The anatomy of a DQG certificate for triplet NiSi, (14e, 10o)

The bond length is set to 2.08 Å. H is the Coulomb Hamiltonian of 14 electrons in the 10 natural orbitals of a ³B₂ CASSCF/cc-pVDZ solution, with 14 inner orbitals (8 a₁, 3 b₁, 3 b₂) kept full. This finite model is defined by its integrals in double precision, and its lower bounds say nothing about the continuum.

Orbitals (C2v labels; main atomic weights):
1 (a₂): Ni 3dδ
2 (a₁): σ on Si; Si 3s 76%, Si 3p 18%
3 (a₁): σ; Si 3p 40%, Ni 4s 37%
4 (b₂): Ni 3dπ
5 (a₁): Ni 3dσ
6 (b₁): Ni 3dπ
7 (b₂): Si 3pπ
8 (a₁): Ni 3dδ
9 (b₁): Si 3pπ
10 (a₁): σ*; Ni 4s 44%, Si 3p 23%, non-valence 26%

The determinant Φ with occupations |2222221100⟩ and unpaired spins up lies at −1795.6456 hartree. E is H's lowest triplet eigenvalue, in millihartree (mEh) from there, and −E will be called the correlation energy. Which spin and symmetry blocks of the D, Q and G conditions carry the lower bound, and which squares hold its slack?

Energy bounds are rounded outwards (lower ones down, upper ones up). The gaps and percentages that follow come from the printed numbers, except the channels' shares in Φ and Ψ, which are rounded to add up to 100%.

⟨H⟩ is linear in the one- and two-electron density matrices (the moments), so its minimum under conditions that every state obeys is a lower bound, here certified in interval arithmetic. The minimizing moments are called the optimum. With annihilators a, occupations n = a†a and their total N, ⟨B†B⟩ ≥ 0 for any linear combination B of monomials aa (D), a†a† (Q) or a†a (G). For aaa (T1) or a†aa (T2), the three-electron terms cancel in ⟨B†B + BB†⟩ ≥ 0. T2′ is ⟨B†B + CC†⟩ ≥ 0, where C is of type a†aa and B adds single annihilators to it. The moments are averaged over the triplet (Φ's and Ψ's below, too), and obey the sum rules ⟨S²⟩ = 2 and ⟨X(N − 14)⟩ = 0 for X = 1 or a†a. So the 14 electrons form 27 singlet and 64 triplet pairs, and the 6 holes 5 and 10. The singlet operators are P(p,q) = (a_p↑a_q↓ + a_q↑a_p↓)/√2, P(p,p) = a_p↑a_p↓ and C(p,q) = (a†_p↑a_q↑ + a†_p↓a_q↓)/√2, and the triplets are represented by R(p,q) = a_p↑a_q↑ and M(p,q) = a†_p↑a_q↓. Each condition thus splits into a singlet and a triplet channel, which are matrices with a row for each operator.

Full CI (1,740 ³B₂ functions) gives a state Ψ with the leading weights |2222221100⟩ 0.913, |2222111111⟩ 0.026, |2222201120⟩ 0.014, |2222021102⟩ 0.0067, |2221212110⟩ 0.0065, |2222211110⟩ 0.0064 and occupations 1.998, 1.998, 1.986, 1.983, 1.942, 1.921, 1.017, 1.005, 0.085, 0.065. Another triplet lies only about 5.9 mEh higher, so an optimum may resemble a mixture of states more than Ψ. Ψ proves E ≤ −100.89 and is numerically exact, so a lower bound's gap to that is its own slack. DQG gives E ≥ −130.5 in 0.4 s, a gap of 29.61 mEh, or 29% of the correlation energy.

The multipliers found write H − L = Σ w B†B, with L the bound and w ≥ 0 in mEh, up to the sum rules and the spin average. So in Φ the squares add up to −L = 130.5 mEh. These are the largest, with the leading terms of each normalized B (all such details are uncertified).
block | terms of B that annihilate Φ | its other terms | w | ⟨B†B⟩ in Φ | product
G singlet A₁ | 0.43 C(5,10) + 0.42 C(6,9) + 0.20 C(4,7) + … | 0.38 C(2,2) + 0.33 C(7,7) + 0.24 C(3,3) − 0.23 C(8,8) − 0.21 C(1,1) + … | 1741 | 0.049 | 85.3
Q singlet A₁ | 0.62 P†(3,3) − 0.57 P†(2,3) + 0.47 P†(2,2) + … | 0.10 P†(9,9) + 0.07 P†(10,10) | 499 | 0.015 | 7.49
D singlet A₁ | 0.92 P(10,10) + 0.32 P(9,9) + … | 0.13 P(3,3) + 0.10 P(5,5) + 0.05 P(6,6) + 0.04 P(2,2) + 0.03 P(2,3) + … | 130 | 0.032 | 4.16
G singlet A₁ | 0.55 C(3,10) + 0.42 C(6,9) − 0.30 C(4,7) + … | 0.25 C(8,8) − 0.20 C(6,6) + 0.20 C(1,1) − 0.14 C(2,2) − 0.11 C(5,5) + … | 138 | 0.020 | 2.76
That is 76% of the sum.

In Ψ they add up to the gap, and the bound would be exact if every B annihilated Ψ. These are the largest there.
block | terms of B that annihilate Φ | its other terms | w | ⟨B†B⟩ in Ψ | product
G singlet A₁ | 0.43 C(5,10) + 0.42 C(6,9) + 0.20 C(4,7) + … | 0.38 C(2,2) + 0.33 C(7,7) + 0.24 C(3,3) − 0.23 C(8,8) − 0.21 C(1,1) + … | 1741 | 0.0030 | 5.22
G singlet A₁ | 0.55 C(3,10) + 0.42 C(6,9) − 0.30 C(4,7) + … | 0.25 C(8,8) − 0.20 C(6,6) + 0.20 C(1,1) − 0.14 C(2,2) − 0.11 C(5,5) + … | 138 | 0.0091 | 1.26
Q singlet A₁ | 0.62 P†(3,3) − 0.57 P†(2,3) + 0.47 P†(2,2) + … | 0.10 P†(9,9) + 0.07 P†(10,10) | 499 | 0.0024 | 1.20
G triplet A₁ | 0.63 M(10,10) − 0.48 M(6,9) + 0.33 M(9,9) + … | 0.08 M(9,6) − 0.05 M(8,8) + 0.04 M(10,5) + 0.02 M(8,3) − 0.02 M(10,3) + … | 266 | 0.0044 | 1.17
That is 30% of the sum.

Each channel's share of those two sums, over all its squares before rounding, and the bound without it:
channel | rows | in Φ | in Ψ | E ≥ without it | factor on the gap
D singlet | 55 | 3% | 5% | −131.9 | ×1.05
D triplet | 45 | < 1% | 2% | −130.6 | ×1.00
Q singlet | 55 | 13% | 21% | −227.4 | ×4.27
Q triplet | 45 | 2% | 4% | −147.8 | ×1.58
G singlet | 100 | 75% | 53% | −1474 | ×46.4
G triplet | 100 | 7% | 15% | −141.5 | ×1.37

Without the G singlet, the optimum violates G, for example on orbitals 6 [Ni 3dπ] and 7, 9 [Si 3pπ]. Take B₁ = a†₇↑a₉↑ and B₂ = a†₇↑a₆↑.
rounded mean of | Ψ | optimum
B₁†B₁ = (1−n₇↑)n₉↑ = n₉↑ − n₇↑n₉↑ | 0.018 | 0.226
B₂†B₂ = n₆↑(1−n₇↑) = n₆↑ − n₆↑n₇↑ | 0.474 | 0.183
B₁†B₂ = (1 − n₇↑)a†₉↑a₆↑ | 0.003 | 0.279
In the last column the cross term's size exceeds the Cauchy–Schwarz limit √(0.226×0.183) = 0.203. For B = B₁ − B₂, ⟨B†B⟩ = 0.226 + 0.183 − 2×0.279 = −0.149, against 0.486 in Ψ.

Without the Q singlet, the optimum violates Q, for example on orbital 8 [Ni 3dδ]. For B = a†₈↑a†₈↓, B†B = (1−n₈↑)(1−n₈↓) = 1 − n₈↑ − n₈↓ + n₈↑n₈↓ has the rounded mean 0.000 in Ψ, but −0.107 in that optimum.

Without the Q triplet, the optimum violates Q, for example on orbitals 1, 8 [Ni 3dδ]. For B = a†₁↑a†₈↑, B†B = (1−n₁↑)(1−n₈↑) = 1 − n₁↑ − n₈↑ + n₁↑n₈↑ has the rounded mean 0.000 in Ψ, but −0.028 in that optimum.

Without the G triplet, the optimum violates G, for example on orbital 10 [σ*]. For B = a†₁₀↑a₁₀↓, B†B = (1−n₁₀↑)n₁₀↓ = n₁₀↓ − n₁₀↑n₁₀↓ has the mean 0.020 in Ψ, but −0.027 in that optimum.

Without the D singlet, the optimum violates D, for example on orbitals 6 [Ni 3dπ] and 7, 9 [Si 3pπ]. Take B₁ = a₆↓a₆↑, B₂ = a₇↓a₇↑ and B₃ = a₉↓a₉↑.
rounded mean of | Ψ | optimum
B₁†B₁ = n₆↑n₆↓ | 0.938 | 0.903
B₂†B₂ = n₇↑n₇↓ | 0.017 | 0.039
B₃†B₃ = n₉↑n₉↓ | 0.020 | 0.032
B₁†B₂ = a†₆↑a†₆↓a₇↓a₇↑ | 0.000 | 0.005
B₁†B₃ = a†₆↑a†₆↓a₉↓a₉↑ | −0.112 | −0.144
B₂†B₃ = a†₇↑a†₇↓a₉↓a₉↑ | 0.000 | −0.030
For B = B₁ + 3B₂ + 5B₃, the last column gives ⟨B†B⟩ = 0.903 + 9×0.039 + 25×0.032 + 6×0.005 − 10×0.144 − 30×0.030 = −0.256, against 0.471 in Ψ.

Dropping a single symmetry block of G gives these lower bounds, and factors on the gap.
symmetry | rows | singlet | triplet
A₁ | 34 | −1467 (×46.1) | −139.3 (×1.30)
A₂ | 18 | −134.3 (×1.13) | −130.7 (×1.01)
B₁ | 24 | −136.5 (×1.20) | −130.6 (×1.00)
B₂ | 24 | −134.9 (×1.15) | −130.6 (×1.00)

Adding three-index channels to DQG, one at a time:
added | rows | E ≥ | gap closed | seconds
T1 doublet | 330 | −123.5 | 24% | 1.1
T1 quartet | 120 | −129.5 | 3.4% | 0.6
T2′ doublet | 1010 | −104.42 | 88% | 7.1
T2′ quartet | 450 | −124.2 | 21% | 1.3
all four | 1910 | −104.34 | 88% | 9.6